Moment hierarchy for the spin-1/2 Heisenberg model on the pendant-spin PtS net, J = (1, 1, 0.3)

Spins 1/2 sit on the infinite PtS net with one extra site hanging from every site. Its 3D cell has eight sites (A1, A2, B1, B2, C1, C2, D1, D2), and B1(0,1,0) is B1 shifted by (0,1,0) cells. Each cell's twelve bonds form three symmetry classes:
class 1, J₁ = 1: A1–B1, A1–B1(0,1,0), A1–B2, A1–B2(0,1,0), A2–B1, A2–B1(1,0,0), A2–B2(0,0,−1), A2–B2(1,0,−1) (making a connected net)
class 2, J₂ = 1: A1–C2, A2–C1 (to the pendant sites, making dimers)
class 3, J₃ = 0.3: B1–D1, B2–D2 (to the pendant sites, making dimers)
H = Σ J Sᵢ·Sⱼ counts each bond once, with ħ = 1. Bound the ground-state energy per site, e.

Bounds and proved ranges are rounded outwards (lower ends down, upper ends up). Gaps and percentages come from the printed numbers.

Let c₁, c₂, c₃ be the means of ⟨S·S⟩ over each class. Then e = c₁ + 0.25 c₂ + 0.075 c₃. Squares give a first bound. Their four-spin terms cancel by S×S = iS, and an unbonded pair is given its extreme S·S.
Let S be A1's spin, and L₁ the sum over B1, B1(0,1,0), B2, B2(0,1,0) and L₂ the spin of C2. For U = −2.8 S − 0.4 L₁ − 0.5 L₂ + iS×(0.7 L₁ + L₂) and V = 1.4 + S·(0.7 L₁ + L₂),
  0 ≤ U†·U + V² = 7.84 + 7.07 S·L₁ + 9.2 S·L₂ + 0.5275 L₁² + 1.45 L₁·L₂ + L₂².
On average S·L₁ = 4c₁, S·L₂ = c₂, L₁² ≤ 6, L₁·L₂ ≤ 1 and L₂² = 0.75, so 28.28 c₁ + 9.2 c₂ ≥ −13.205.
Let S be B1's spin, and L₁ the sum over A1, A1(0,−1,0), A2, A2(−1,0,0) and L₃ the spin of D1. For U = −2.8 S − 0.4 L₁ − 0.5 L₃ + iS×(0.7 L₁ + L₃) and V = 1.4 + S·(0.7 L₁ + L₃),
  0 ≤ U†·U + V² = 7.84 + 7.07 S·L₁ + 9.2 S·L₃ + 0.5275 L₁² + 1.45 L₁·L₃ + L₃².
On average S·L₁ = 4c₁, S·L₃ = c₃, L₁² ≤ 6, L₁·L₃ ≤ 1 and L₃² = 0.75, so 28.28 c₁ + 9.2 c₃ ≥ −13.205.
Multiplying by 0.02721 and 0.008152 and adding gives e ≥ −0.46696 + R, with the remainder R = −0.00004 c₁ − 0.00034 c₂ + 0.000002 c₃ (rounded away from zero). Since c₁ ≤ 1/4, c₂ ≤ 1/4 and c₃ ≥ −3/4, R ≥ −0.0001. So e ≥ −0.4671.

Any state bounds e from above. These repeat a unit along the given cell vectors, perhaps with commuting or disjoint gates on top, so that interval arithmetic can evaluate them on the infinite lattice.
optimized unit | repeated by | e ≤
eight unentangled spins | (1,0,0) (0,1,0) (0,0,1) | −0.3312
eight spins with 12 commuting gates exp(−iθSᶻSᶻ), one a bond, in local axes | (1,0,0) (0,1,0) (0,0,1) | −0.4191
one 16-site cluster | (1,1,0) (1,−1,0) (0,0,1) | −0.4004
one 16-site cluster joined by two 4-site gates | (1,1,0) (1,−1,0) (0,0,1) | −0.4255

The matrix ⟨P†Q⟩ over any list of operators is positive semidefinite in every state. A ground state averaged over symmetries keeps its energy, so entries can be equated under translations and 16 point operations, and many vanish or coincide by spin symmetries and time reversal. Optimizing over the remaining entries, or moments, is a semidefinite program, whose dual certificate is verified in interval arithmetic. Lists are centred on A1, B1, C1 and D1, with 1 included, and reach is the sum of an operator's sites' distances from the centre, in bonds. For example, with A1, B1, C2 as sites 0 to 2, the matrix's real part, summed over components, includes
P \ Q | S₀ | S₁ | S₂ | iS₀×S₁ | iS₀×S₂
S₀ | 3/4 | c₁ | c₂ | −c₁ | −c₂
S₁ | c₁ | 3/4 | ⟨S₁·S₂⟩ | c₁ | 0
S₂ | c₂ | ⟨S₁·S₂⟩ | 3/4 | 0 | c₂
iS₀×S₁ | −c₁ | c₁ | 0 | 3/8 − (1/2)c₁ | (1/2)⟨S₁·S₂⟩
iS₀×S₂ | −c₂ | 0 | c₂ | (1/2)⟨S₁·S₂⟩ | 3/8 − (1/2)c₂

rung | operators added (how many at each centre) | moments | e ≥ | relative gap to −0.4255 | uncertified c₁, c₂, c₃ | seconds
1 | Sᵢ to reach 1 (6+6+2+2) | 10 | −0.9938 | 134% | −0.75, −0.75, −0.75 | <0.1
2 | Sᵢ to reach 3 (54+54+20+20) | 144 | −0.9938 | 134% | −0.75, −0.75, −0.75 | <0.1
3 | Sᵢ·Sⱼ on bonds to reach 3 (21+21+5+5) | 188 | −0.6449 | 52% | −0.48, −0.51, −0.51 | 0.1
4 | Sᵢ×Sⱼ on bonds to reach 3 (21+21+5+5) | 275 | −0.4566 | 7.3% | −0.33, −0.43, −0.32 | 0.2
5 | rank-2 SᵢSⱼ on bonds to reach 3 (21+21+5+5) | 275 | −0.4566 | 7.3% | −0.33, −0.43, −0.32 | 0.2
6 | products of spins two steps apart to reach 2 (72+72+12+12) | 612 | −0.4420 | 3.9% | −0.31, −0.42, −0.34 | 0.6
7 | three-spin products to reach 4 (112+112+16+16) | 1263 | −0.4396 | 3.3% | −0.31, −0.41, −0.35 | 3
8 | Sᵢ to reach 5 (226+226+120+120); Sᵢ×Sⱼ on bonds to reach 5 (59+59+21+21) | 4374 | −0.4369 | 2.7% | −0.31, −0.42, −0.32 | 44
Rank 2 is the symmetric traceless part of the tensor product, and pairs two steps apart get all three products. Three-spin products live on connected triples, as Sᵢ(Sⱼ·Sₖ) and Sᵢ·(Sⱼ×Sₖ). The levels of a three-arm star require 2c₁ + c₂ ≥ −1.25, but rungs 1, 2 and 3 have −2.25, −2.25 and −1.47. Rung 4 has −1.09.

Starting from rung 7's −0.4396, each group of operators is either dropped or extended by one shell, and the extensions' gains were used to choose rung 8:
operators | e ≥ if dropped | next reach (how many) | moments | e ≥ if extended
Sᵢ | −0.4429 | 4 (120+120+54+54) | 2273 | −0.4383
Sᵢ·Sⱼ on bonds | −0.4396 | 5 (59+59+21+21) | 1581 | −0.4396
Sᵢ×Sⱼ on bonds | −0.4438 | 5 (59+59+21+21) | 1893 | −0.4382
rank-2 SᵢSⱼ on bonds | −0.4396 | 5 (59+59+21+21) | 2211 | −0.4396
products of spins two steps apart | −0.4419 | not run | – | –
three-spin products | −0.4420 | not run | – | –
Dropping Sᵢ×Sⱼ on bonds costs most, 0.0042 or 30% of that rung's gap. Adding Sᵢ·Sⱼ on bonds gained 0.3489 at first, but none of that is lost by dropping them now.

Rung 8 raises the −0.4671 worked out above to −0.4369, with a separate certificate that isn't printed. So −0.4369 ≤ e ≤ −0.4255, which is 0.0943 to 0.1057 below the unentangled state's −0.3312. Quantum Monte Carlo on 1152 sites at temperature 1/40 gives an uncertified −0.4274 ± 0.0001, 83% of the way from the lower bound to the upper. Minimizing and maximizing a mean under rung 7 and e ≤ −0.4255 bounds it too.
symmetry-averaged mean | rung 8, uncertified | best trial state | proved range
c₁ | −0.308 | −0.297 | −0.339 to −0.256
c₂ | −0.420 | −0.425 | −0.547 to −0.269
c₃ | −0.325 | −0.296 | −0.497 to −0.120
S·S on A1–D1 (2 steps) | 0.218 | not run | 0.052 to 0.245
S·S on A1–A1(0,1,0) (2 steps) | 0.187 | not run | 0.074 to 0.245
S·S on A1–B1(1,0,0) (3 steps) | −0.176 | not run | −0.274 to −0.006
S·S on A1–C2(0,1,0) (3 steps) | −0.198 | not run | not run
S·S on A1–A1(1,0,0) (4 steps) | 0.161 | not run | not run

At other values of J₃, rung 7 and a state with commuting gates, its repeating unit and angles chosen afresh for each row, give these bounds, beside the rung's uncertified means:
J₃ | e ≥ | e ≤ | relative gap | c₁ | c₂ | c₃ | S·S on A1–D1
−0.3 | −0.4325 | −0.4165 | 3.8% | −0.32 | −0.40 | 0.22 | −0.21
−0.1 | −0.4217 | −0.4053 | 4.0% | −0.32 | −0.40 | 0.21 | −0.20
0.1 | −0.4234 | −0.4056 | 4.4% | −0.32 | −0.40 | −0.30 | 0.22
0.5 | −0.4581 | −0.4349 | 5.3% | −0.30 | −0.43 | −0.39 | 0.22
0.7 | −0.4786 | −0.4528 | 5.7% | −0.29 | −0.45 | −0.43 | 0.22
1.1 | −0.5248 | −0.4949 | 6.0% | −0.27 | −0.49 | −0.49 | 0.21